Charge transfer with three strictly correlated electrons on 7 sites of a Lieb lattice

A finite lattice model has three electrons, at most one per site. The sites are A (0,0), B (1,1), C (2,1), D (3,1), E (0,2), F (0,3), G (1,3):

  A
    B C D
  E
  F G

The softened Coulomb pair energy 200/√(r² + 1) is rounded to w = 141, 115, 89, 82, 67, 63, 60, 53 at squared distances r² = 1, 2, 4, 5, 8, 9, 10, 13. For 0 ≤ x ≤ 0.7 the mean occupations are ρ = A 0.7 − x, B 0.2 + x, C x, D 0.5, E 0.5, F 0.4, G 0.7 − x. A plan is a mixture of configurations (lists of occupied sites) with these means, and V(x) is the least mean repulsion of any plan.

The pair energies are
    B   C   D   E   F   G
A 115  82  60  89  63  60
B     141  89 115  82  89
C         141  82  67  82
D              60  53  67
E                 141 115
F                     141

Lower bounds. For a potential u on the sites, let c be the least of repulsion minus summed u over the 35 configurations. Averaging over a plan gives V(x) ≥ c + Σ u_i ρ_i(x), a line of slope u_B + u_C − u_A − u_G. Each u below is optimal at the stated x, and a configuration that attains c is in brackets.
1. At x = 0, u = (22, 70, 36, 0, 77, 77, 88) has c = 212 − 135 = 77 (ACF) and Σuρ = 160.3 − 4x, so V ≥ 237.3 − 4x.
2. At x = 0.7, u = (48, 136, 155, 81, 48, 0, 22) has c = 338 − 339 = −1 (ABC) and Σuρ = 140.7 + 221x, so V ≥ 139.7 + 221x.
3. Lines 1 and 2 cross at x ≈ 0.43, where u = (28, 106, 66, 0, 83, 43, 55) has c = 264 − 189 = 75 (ABG) and Σuρ = 138 + 89x, so V ≥ 213 + 89x.
4. Lines 1 and 3 cross at x ≈ 0.26, where u = (28, 83, 43, 0, 83, 43, 55) has c = 264 − 166 = 98 (ABG) and Σuρ = 133.4 + 43x, so V ≥ 231.4 + 43x.
5. Lines 2 and 3 cross at x ≈ 0.56, where u = (0, 78, 97, 31, 55, 15, 27) has c = 212 − 112 = 100 (ACF) and Σuρ = 83.5 + 148x, so V ≥ 183.5 + 148x.
6. Lines 1 and 4 cross at x ≈ 0.13, where u = (22, 71, 37, 0, 77, 43, 55) has c = 212 − 102 = 110 (ACF) and Σuρ = 123.8 + 31x, so V ≥ 233.8 + 31x.

Upper bounds. At both ends, and wherever the highest line changes, a plan attains it:
x = 0: 0.4 AEG + 0.2 ADF + 0.1 ADG + 0.1 BDF + 0.1 BFG + 0.1 DEG costs 0.4·264 + 0.2·176 + 0.1·187 + 0.1·224 + 0.1·312 + 0.1·242 = 237.3.
Lines 1 and 6, x = 3.5/35 = 0.1: 0.4 AEG + 0.3 BDF + 0.1 ACF + 0.1 ADG + 0.1 DEG costs 0.4·264 + 0.3·224 + 0.1·212 + 0.1·187 + 0.1·242 = 236.9.
Lines 6 and 4, x = 2.4/12 = 0.2: 0.4 BDF + 0.3 AEG + 0.1 ACG + 0.1 ADE + 0.1 CEG costs 0.4·224 + 0.3·264 + 0.1·224 + 0.1·209 + 0.1·279 = 240.
Lines 4 and 3, x = 18.4/46 = 0.4: 0.3 BDE + 0.2 ACF + 0.2 BDF + 0.2 CEG + 0.1 ABG costs 0.3·264 + 0.2·212 + 0.2·224 + 0.2·279 + 0.1·264 = 248.6.
Lines 3 and 5, x = 29.5/59 = 0.5: 0.4 BDE + 0.2 BCF + 0.1 ACF + 0.1 ACG + 0.1 BDF + 0.1 CEG costs 0.4·264 + 0.2·290 + 0.1·212 + 0.1·224 + 0.1·224 + 0.1·279 = 257.5.
Lines 5 and 2, x = 43.8/73 = 0.6: 0.4 BCF + 0.4 BDE + 0.1 ACG + 0.1 CDE costs 0.4·290 + 0.4·264 + 0.1·224 + 0.1·283 = 272.3.
x = 0.7: 0.4 BCF + 0.3 BDE + 0.1 BCD + 0.1 BCE + 0.1 CDE costs 0.4·290 + 0.3·264 + 0.1·371 + 0.1·338 + 0.1·283 = 294.4.
Mixing neighbouring plans attains it in between, so V is exact throughout. Its greatest sag below its end-to-end chord is 21.33, and relative to that the largest gap was 75% with 2 lines, 30% with 3, 15% with 4 and 4.2% with 5.

At a kink two potentials are optimal, so their difference stops a combination of counts n from fluctuating:
x | slope | in every optimal plan
0.1 | −4 → 31 | n(BC) − 33n(G) − 34n(F) = −33, and also n(FG) = 1
0.2 | 31 → 43 | 2n(B) + n(ACE) = 2
0.4 | 43 → 89 | n(BC) = 1
0.5 | 89 → 148 | n(CD) = 1
0.6 | 148 → 221 | 73n(F) + 65n(E) + 63n(G) + 10n(A) + 8n(D) = 73, and also n(ADF) = 1
For any bias b between 148 and 221, V(x) − bx is least at x = 0.6.